Weighted clusters for the SU(4) Heisenberg model on the simplex-decorated square lattice, J = (1, 1, 1)

SU(4) spins, each with four colours, sit on the infinite square lattice with every site replaced by a fully connected group of sites, one for each of its bonds. Its 2D cell has four sites (A1 to A4), and A2(0,−1) is A2 shifted by (0,−1) cells. Each cell's eight bonds form three symmetry classes:
class 1, J₁ = 1: A1–A3, A1–A4, A2–A3, A2–A4 (making squares)
class 2, J₂ = 1: A1–A2, A3–A4 (making dimers)
class 3, J₃ = 1: A1–A2(0,−1), A3–A4(1,0) (making dimers)
H = Σ J Pᵢⱼ counts each bond once. Pᵢⱼ swaps two sites' colours. Bound the ground-state energy per site, e.

Bounds are rounded outwards (lower ones down, upper ones up), and a tiny safety margin can shift even round values. Gaps and percentages come from the printed numbers.

Let p₁, p₂, p₃ be the means of ⟨P⟩ over each class. Then e = p₁ + 0.5 p₂ + 0.5 p₃. The contents of Young diagrams with at most four rows show 2p₁ + p₂ + p₃ ≥ −3 on a four-arm star (A1, A2, A3, A4, A2(0,−1)). Multiplying by 0.5 gives e ≥ −1.5000.

Any state bounds e from above. These repeat a unit along the given cell vectors, perhaps with commuting or disjoint gates on top, so that interval arithmetic can evaluate them on the infinite lattice.
optimized unit | repeated by | e ≤
four unentangled spins | (1,0) (0,1) | 10⁻⁶
one 8-site cluster | (1,1) (1,−1) | −1.3903
one 8-site cluster joined by three 2-site gates | (1,1) (1,−1) | −1.3903

For Anderson's cluster bound, spread one cell's total couplings, 4 for p₁, 2 for p₂ and 2 for p₃, over the matching terms in a cluster, to make an operator W. Averaged over its symmetry copies, ⟨W⟩ = 4e in the ground state, so e ≥ λ/4 for its lowest eigenvalue λ. The weights can be tuned, and other terms added with weights that cancel over equivalent places, since neither changes that average. These are four of 28 clusters tried with tuned weights, each the best trade-off of bound and simplicity in its size range, except III, picked as a weaker contrast:
I, a class-1 bond with its four neighbours: A1, A3, A2, A4, A2(0,−1), A4(1,0)
II, a tetrahedron with its four neighbours: A1, A2, A3, A4, A1(0,1), A2(0,−1), A3(−1,0), A4(1,0)
III, a class-2 bond with two of its four neighbours and four further sites: A1, A2, A1(0,1), A2(0,−1), A3(0,1), A3(0,−1), A4(0,1), A4(0,−1)
IV, a class-2 bond with its four neighbours and four further sites: A1, A2, A3, A4, A1(0,1), A2(0,−1), A3(−1,0), A4(1,0), A1(0,−1), A2(0,1)

The table has certified lower bounds on e, with the number of free weights in brackets. The gap is from a row's best bound to the best trial state's energy, relative to 1.8903, that state's depth below the infinite-temperature energy 0.5.
cluster | sites | bonds by class | equal weights | tuned weights | added pair terms | added three-site terms | gap | seconds
I | 6 | 4+2+2 | −1.5195 | −1.4691 (2) | −1.4688 (3) | −1.4670 (6) | 4.1% | 0.2
II | 8 | 4+2+4 | −1.4551 | none free | none free | none free | 3.4% | 0.1
III | 8 | 4+3+2 | −1.8413 | −1.7131 (1) | none free | none free | 17% | 0.4
IV | 10 | 4+4+4 | −1.4619 | −1.4481 (3) | −1.4468 (7) | not run | 3.0% | 3
On IV, tuned weights close 19% of the gap from −1.4619 and added pair terms 1.8%. The 6 sites of I beat the 8 of III by 0.2461.

Number the sites of II from 1 to 8. Equal weights put 1 for p₁ on 1–3, 1–4, 2–3, 2–4; 1 for p₂ on 1–2, 3–4; 0.5 for p₃ on 1–6, 2–5, 3–8, 4–7. For the Young diagrams [2,2,2,2], [3,2,2,1], [3,3,1,1], [4,2,1,1], [5,1,1,1], W's lowest levels are −5.8201, −5.7832, −5.7759, −5.7470, −5.6847, and no other sector goes below the least of them. Interval Cholesky factorization proves W ≥ −5.8201, so e ≥ −1.4551.

The best lower bound is the table's entry for IV with added pair terms, whose certificate isn't printed. So −1.4468 ≤ e ≤ −1.3903, which is 1.3903 to 1.4468 below the unentangled state's 0. Diagonalizing 8 sites with periods (1,1) (1,−1) gives an uncertified −1.4550, which the lower bound rules out for the infinite lattice.
uncertified mean | optimum of cluster IV | best trial state | difference × coefficient in e
p₁ | −0.9455 | −0.9894 | −0.0439
p₂ | −0.9552 | −0.9894 | −0.0171
p₃ | −0.0473 | 0.1875 | 0.1174
The last column adds up to 0.0564, which differs from cluster IV's gap of 0.0565 owing to rounding.

Reusing cluster II, without added terms, at other values of J₃ gives these bounds, beside its uncertified means:
J₃ | e ≥ | p₁ | p₂ | p₃
0.25 | −1.4737 | −1.00 | −1.00 | 0.17
0.5 | −1.4572 | −0.99 | −0.99 | 0.09
0.75 | −1.4507 | −0.97 | −0.97 | 0.01
1.25 | −1.4711 | −0.91 | −0.91 | −0.18
1.5 | −1.5001 | −0.86 | −0.86 | −0.29
2 | −1.5994 | −0.73 | −0.73 | −0.51
Used as a trial state at another J₃, the original ground state has energy e + (0.5 p₃)(J₃ − 1), which can't be below that row's bound. Since e ≤ −1.3903, J₃ = 2 gives p₃ ≥ (−1.5994 + 1.3903)/0.5 ≥ −0.419 and J₃ = 0.25 gives p₃ ≤ (−1.4737 + 1.3903)/(−0.375) ≤ 0.223.